Ground-space overlaps and the gap of a 4-state chain with a matrix-product ground state

On an infinite chain with the states |0⟩, |1⟩, |2⟩, |3⟩, Ω has amplitudes ⋯A(s₁)A(s₂)⋯, where
A(0) = [[1,1], [1,−2]]
A(1) = [[1,−1], [−1,1]]
A(2) = [[2,1], [−1,0]]
A(3) = [[0,1], [0,1]]
In H = Σhᵢ, each h projects 2 adjacent sites on the kernel of their density matrix in Ω. Bound the bulk gap Δ.

All bounds are rounded outwards (lower ones down, upper ones up). Percentages come from the printed bounds.

The entries of A(s₁)A(s₂) give the 2-site states that occur in Ω:
(1,1): 2|00⟩ + |02⟩ + 2|11⟩ + 3|12⟩ + 3|20⟩ + |21⟩ + 3|22⟩ + |30⟩ − |31⟩ − |32⟩
(1,2): −|00⟩ + |02⟩ + 2|03⟩ + 3|10⟩ − 2|11⟩ + |12⟩ − |21⟩ + 2|22⟩ + 3|23⟩ − 2|30⟩ + |31⟩ + |33⟩
(2,1): −|00⟩ + 3|01⟩ + 4|02⟩ − 2|11⟩ − 3|12⟩ − |20⟩ − |21⟩ − 2|22⟩ + |30⟩ − |31⟩ − |32⟩
(2,2): 5|00⟩ − 3|01⟩ + |02⟩ − |03⟩ − 3|10⟩ + 2|11⟩ − |12⟩ − |20⟩ + |21⟩ − |22⟩ − |23⟩ − 2|30⟩ + |31⟩ + |33⟩
They span 4 of 16 dimensions. Products of length 1 span all 2×2 matrices and 2 sites have exactly 4 zero-energy states. So on any longer stretch those differ only by their end indices, and Ω is the infinite chain's only one.

Lower bounds. Let εₘ be the least nonzero level of m consecutive terms with open ends. Terms more than 1 apart commute, so their products are ≥ 0, and ‖h‖ ≤ 1. Squaring the block and adding its translates, as Knabe did, then gives Δ ≥ (mεₘ − 1)/(m − 1), which no length below makes positive. A semidefinite program also finds a γ for which H² − γH splits into positive m-term pieces and positive distant products, so Δ ≥ γ.
m | largest matrix | εₘ ≥ | unknowns in the program | γ | seconds
2 | 64 | 0.1267 | 67 | 0.112 | 0.07
3 | 256 | 0.1566 | 1830 | 0.2693 | 4
4 | 1024 | 0.1707 | – | not run | 1

The transfer map E(X) = ΣA(s)XA(s)ᵀ is [[6,2,2,4], [−2,−1,1,−2], [−2,1,−1,−2], [3,−3,−3,6]] on X₁₁,X₁₂,X₂₁,X₂₂. From (x + 2)x(x − 2)(x − 10) = 0 its top eigenvalue is λ = 10, with left eigenvector L = [[7,−1], [−1,8]] and right R = [[2,−1], [−1,3]]. The next in modulus is 2, so the correlation length is 0.621.

Inner products of n-site ground states are entries of Eⁿ:
E²: [[40,0,0,40], [−18,4,0,−20], [−18,0,4,−20], [48,−12,−12,60]]
E³: [[360,−40,−40,400], [−176,20,28,−200], [−176,28,20,−200], [516,−84,−84,600]]
E⁴: [[3520,−480,−480,4000], [−1752,256,240,−2000], [−1752,240,256,−2000], [5232,−768,−768,6000]]
E⁵: [[35040,−4960,−4960,40000], [−17504,2480,2512,−20000], [−17504,2512,2480,−20000], [52464,−7536,−7536,60000]]
They fix δ = ‖G_XY G_YZ − G_XYZ‖, where G projects on the zero-energy states of adjacent stretches X, Y, Z. Following Fannes, Nachtergaele and Werner, cover the chain by blocks XY of m terms, s = |X| = |Z| sites apart. Each is at least εₘ(1 − G), and those projectors add up to an operator with gap at least 1 − 2δ. Averaging over the s placements gives Δ ≥ (s/m)εₘ(1 − 2δ):
2+1+2 sites: δ ≤ 0.649, no bound
2+2+2 sites: δ ≤ 0.119, Δ ≥ (2/3)·0.1566·0.762 ≥ 0.0795
3+2+3 sites: δ ≤ 0.119, Δ ≥ (3/4)·0.1707·0.762 ≥ 0.0975
Nachtergaele's martingale method instead sorts an excitation by the leftmost site Z at which it leaves the ground space. If YZ has n sites and m terms, X is infinite and δ√n < 1, then Δ ≥ εₘ(1 − δ√n)²/m:
∞+2+1 sites: δ ≤ 0.119, δ√3 ≤ 0.207, Δ ≥ 0.1267·0.793²/2 ≥ 0.0398
∞+3+1 sites: δ ≤ 0.0322, δ√4 ≤ 0.065, Δ ≥ 0.1566·0.935²/3 ≥ 0.0456
∞+4+1 sites: δ ≤ 0.00473, δ√5 ≤ 0.011, Δ ≥ 0.1707·0.989²/4 ≥ 0.0417

One site has density matrix [[171,−107,−4,−37], [−107,119,43,4], [−4,43,71,13], [−37,4,13,39]]/400. A single mode Σₓe^(ikx)(Oₓ − ⟨O⟩)Ω is orthogonal to Ω, so Δ is at most its energy f/S, where f and S are the Fourier sums over all x of ⟨O₀†HOₓ⟩ and of the connected Cₓ = ⟨O₀†Oₓ⟩. Cₓ and S come from unrounded values. The 9 best distinct bounds from the |s⟩⟨t|, with k the best multiple of π/2 or π/3 for each O:
O | ⟨O⟩ | C₀, C₁, C₂ | f | k | S | Δ ≤
|0⟩⟨0| | 171/400 | 0.245, 0.0325, 0.00452 | 0.335 + 0.0273 cos k | 0 | 0.321 | 1.13
|0⟩⟨1| | −107/400 | 0.226, 0.00944, 0.0198 | 0.227 − 0.0148 cos k | 0 | 0.289 | 0.735
|0⟩⟨2| | −1/100 | 887/5000, −0.0114, −7/20000 | 0.1861 − 0.005032 cos k | π | 0.2007 | 0.953
|0⟩⟨3| | −37/400 | 0.0889, −0.0173, 0.00182 | 0.0981 − 0.0183 cos k | π | 0.129 | 0.903
|2⟩⟨0| | −1/100 | 0.427, −0.0114, −7/20000 | 0.534 − 0.00857 cos k | π | 0.451 | 1.21
|2⟩⟨1| | 43/400 | 0.286, 0.00969, −0.00718 | 0.329 + 0.0396 cos k | π/2 | 0.300 | 1.10
|2⟩⟨2| | 71/400 | 0.146, 0.0195, 0.00192 | 0.1575 − 0.01357 cos k | 0 | 0.1898 | 0.759
|3⟩⟨0| | −37/400 | 0.419, −0.0173, 0.00182 | 0.632 + 0.0335 cos k | π | 0.459 | 1.31
|3⟩⟨3| | 39/400 | 0.0880, 0.000244, −0.00658 | 0.115 − 0.00272 cos k | π/2 | 0.101 | 1.14
Optimizing a plane wave of one tensor that replaces the A's on 1, 2, 3, 4 sites (12, 48, 192, 768 parameters, 3 s) gives Δ ≤ 0.284, 0.2780, 0.2777, 0.2777 at k = 0.

So 0.2693 ≤ Δ ≤ 0.2777, a width of 3.0% of the upper bound. Overlapping blocks reach 35% of the upper bound, and the martingale method 16%.